Quadrupole sum rules for the m = 0 state of planar hydrogen, and the bounds that they give

In atomic units and the continuum, H = −½∇² − 1/r in the plane, and ψ is its nodeless state with m = 0, of energy E = −2. The operator W = (x + iy)² raises its angular momentum by 2. Let w be the weights of the normalized Wψ on the levels of H, continuum included, and ω their energies above E, in units of 2|E|. From the sums t_k = Σw/ωᵏ, bound X = Σww′/(ω + ω′), this channel's dispersion sum for two such systems; and the weight w₁ of the lowest line. Bounds are rounded outwards. Widths are taken from the printed bounds; other table entries, intermediate steps and diagnostics use unrounded values.

With s = 2r, the reduced radial function of Wψ is g = s^(5/2) e⁻ˢ, with the moments ⟨s⁻²⟩ = 1/5, ⟨s⁻¹⟩ = 2/5, ⟨s⟩ = 3, ⟨s²⟩ = 21/2 and ⟨s³⟩ = 42. In its channel, K = (H − E)/(2|E|) acts as K sʲg = [(j + 2)sʲ⁻¹ − ½j(j + 4)sʲ⁻²]g. Its lowest levels are ω₁ = ½(1 − (1/5)²) = 12/25 and ω₂ = ½(1 − (1/7)²) = 24/49, and the continuum starts at ½. Since Kg = 2g/s, t₋₁ = 4/5 and t₋₂ = 4/5.

Inverse powers stay polynomial (Dalgarno–Lewis). Matching from the top power down gives K⁻¹g = (5/12 + s/3)g, K⁻²g = (55/144 + 11s/36 + s²/12)g and K⁻³g = (397/864 + 397s/1080 + 173s²/1440 + s³/60)g. So t₁ = 5/12 + 1 = 17/12, t₂ = ‖K⁻¹g‖²/‖g‖² = 25/144 + 5/6 + 7/6 = 313/144, and likewise t₃ = 6089/1728, t₄ = 123301/20736 and t₅ = 12869623/1244160. All sums to t₁₈ take 30 ms in exact arithmetic. They are moments in u = 1/ω, which lies between 0 and 25/12. Gauss's rule with k free nodes matches 2k moments, and Radau's, with one more node fixed, matches 2k + 1. If a function's next derivative keeps one sign, so does the error of either.

For X, the kernel uu′/(u + u′) has negative even derivatives in each variable, so Gauss's rule for w is too high. That for wω, with the kernel u²u′²/(u + u′), is too low. One node each gives 1/(2t₋₁) = 5/8 ≤ X ≤ t₁/2 = 17/24. Two nodes for w are the roots of 77/48 − 8u/3 + u², with 0.4000 at 0.9167 and 0.6000 at 1.750. So X ≤ 0.4000²×0.45833 + 2×0.4000×0.6000×0.60156 + 0.6000²×0.87500 ≈ 0.6771. For wω they are 0.3636 at 0.7500 and 0.4364 at 1.667.
k | last sum used | lower | upper | width/X
1 | t₁ | 0.625 | 0.709 | 12%
2 | t₃ | 0.6738 | 0.6771 | 0.49%
3 | t₅ | 0.67588 | 0.67604 | 0.024%
4 | t₇ | 0.6759763 | 0.6759853 | 0.0013%
5 | t₉ | 0.67598182 | 0.67598249 | 9.9×10⁻⁵%
The closed-form spectrum gives X = 0.675982 to six digits (uncertified).

Under the weights w, u has mean 17/12 and variance 313/144 − (17/12)² = 1/6. Cantelli's inequality limits the line at u₁ = 25/12 to w₁ ≤ (1/6)/(1/6 + (2/3)²) = 3/11 ≈ 0.2728. Every other state has u ≤ u₂ = 49/24, where u(u − u₂) ≤ 0. So w₁ ≥ (t₂ − u₂t₁)/(u₁(u₁ − u₂)) = (−23/32)/(25/288) = −207/25 = −8.28, which says nothing. Higher rungs use the best p(u)² of degree 2k from above, and u(u − u₂)p(u)² from below.
k | last sum used | lower | upper | width/w₁
1 | t₂ | 0 | 0.273 | 929%
2 | t₄ | 0 | 0.128 | 435%
3 | t₆ | 0 | 0.0786 | 267%
4 | t₈ | 0 | 0.0567 | 193%
5 | t₁₀ | 0 | 0.0455 | 155%
6 | t₁₂ | 0.0079 | 0.0391 | 106%
The closed-form spectrum gives w₁ = 0.0294012 to six digits (uncertified).